Ground-state energy in 24 dimensions of jellium with the inverse-cube repulsion 1/r³

Identical classical particles lie in 24 dimensions at mean density 1, with the pair energy v(r) = 1/r³. A uniform neutralizing background removes the k = 0 Fourier component. Bound e₀, the infimum of the energy per particle e over all periodic configurations, with any cell and any number of particles in it.

Bounds are rounded outwards (lower ones down, upper ones up). Gaps come from the printed bounds.

The potential is a mixture of Gaussians, v = ∫ exp(−τr²) dμ with dμ = τ^(1/2) dτ/Γ(3/2). Each is positive and has a positive transform, so it contributes at least the larger of 0 and [(π/τ)¹² − 1]/2, before the background is subtracted. So split v at τ = π into the narrow part s = Γ(3/2, πr²)/(Γ(3/2) r³) and the wide part w, with ŵ(k) = ∫₀^π (π/τ)¹² exp(−π²k²/τ) dμ. Poisson summation gives
e = b + ½ Σ n s(r) + ½ Σ m ŵ(k),
where n is the mean number of partners at distance r, m ≥ 0 is the Bragg intensity at |k| > 0 (1 for each reciprocal vector of a lattice), and transforms use exp(−2πik·x). Both sums are nonnegative, as in Onsager's argument, so e₀ ≥ b = [−ŝ(0) − w(0)]/2 ≈ (−0.598399 − 4.18879)/2, which rounds down to −2.393595.

Crystals, with both sums taken over all shells and their tails bounded:
crystal | first two r (n) | ½ Σ n s | first two k (m) | ½ Σ m ŵ | e, at most
Leech | 2 (196560), 2.449 (1.68×10⁷) | 0.19725 | 2 (196560), 2.449 (1.68×10⁷) | 0.52033 | −1.67601
D₂₄⁺ | 1.414 (1104), 2 (170064) | 1.28105 | 1.414 (1104), 2 (170064) | 15.54906 | 14.43652
D₂₄* | 1.029 (48), 1.456 (1104) | 2.89814 | 1.374 (1104), 1.943 (170064) | 29.32536 | 29.82991
D₂₄ | 1.374 (1104), 1.943 (170064) | 2.03763 | 1.029 (48), 1.456 (1104) | 569.84863 | 569.49267
ℤ²⁴ | 1 (48), 1.414 (1104) | 4.14001 | 1 (48), 1.414 (1104) | 1046.36445 | 1048.11087

The sums can't both be small. For any radial Schwartz function g, Σ n g(r) − Σ m ĝ(k) = ĝ(0) − g(0), so g ≤ s and ĝ ≥ −ŵ give Cohn and Kumar's bound e₀ ≥ b + [ĝ(0) − g(0)]/2. One shell, the same in r and k, satisfies this identity for every cubic in x = πr² times e⁻ˣ if x² − 21x + 91 = 0 and n = m = eˣ/((1/6)x − 1). The larger root is x = 14.89, so r = 2.1769 and n = 1972000. A cubic can thus gain at most (1972000/2)(1.492×10⁻⁷ + 3.333×10⁻⁷), which rounds up to 0.476. With x = πr² and y = πk², the transform takes x, x², x³ times e⁻ˣ to 12 − y, 156 − 26y + y², 2184 − 546y + 42y² − y³ times e⁻ʸ. So
g = (−0.825 − 0.0844x + 0.031x² − 0.00132x³) e⁻ˣ has
ĝ = (0.11532 − 0.00088y − 0.02444y² + 0.00132y³) e⁻ʸ.
Interval arithmetic proves both inequalities for this pair, which gains 0.47016: e₀ ≥ −1.93.

Optimized polynomials, verified in the same way. Gaps are relative to the correlation energy, 1.676, by which the upper bound undercuts the 0 of uncorrelated particles. The shells (uncertified) are the first with a weight over 0.001 in the relaxed optimum, the cheapest n, m ≥ 0 that obey Poisson's formula to that degree. No configuration need have them.
degree | r (n) | k (m) | lower bound | gap | seconds
3 | 2.177 (1.97×10⁶) | 2.177 (1.97×10⁶) | −1.918 | 14% | 0.06
7 | 2.073 (5.25×10⁵), 2.66 (1.71×10⁸) | 2.073 (5.25×10⁵), 2.66 (1.71×10⁸) | −1.7752 | 5.9% | 0.09
11 | 2.032 (3.07×10⁵), 2.543 (4.85×10⁷) | 2.032 (3.07×10⁵), 2.543 (4.85×10⁷) | −1.7196 | 2.6% | 0.1
19 | 2.007 (216714), 2.471 (2.15×10⁷) | 2.007 (216714), 2.471 (2.15×10⁷) | −1.68582 | 0.59% | 0.2
31 | 2.001 (198798), 2.452 (1.73×10⁷) | 2.001 (198798), 2.452 (1.73×10⁷) | −1.67891 | 0.17% | 0.4
So −1.67891 ≤ e₀ ≤ −1.67601. Cohn, Kumar, Miller, Radchenko and Viazovska proved the Leech lattice optimal for every Gaussian, so it is the true ground state here.

On the Leech crystal, the slack n (s − g)/2 or m (ŵ + ĝ)/2 of the last g is shared as 0.1% at r = 2, 0.3% at r = 2.449, 0.7% at r = 2.828, 0.1% at k = 2, 0.3% at k = 2.449, 0.7% at k = 2.828 and 97.8% farther out.

With the g of degree 31, Σ n (s − g) is at most twice the gap of 0.00290 in any configuration at least as good as the best crystal here. For r ≤ 1.6, s − g ≥ 0.00035, so a particle averages at most 17 partners there, where an ideal gas has 153. For r ≤ 1.8, s − g ≥ 1.3×10⁻⁵, so a particle averages at most 447 partners there, where an ideal gas has 2600.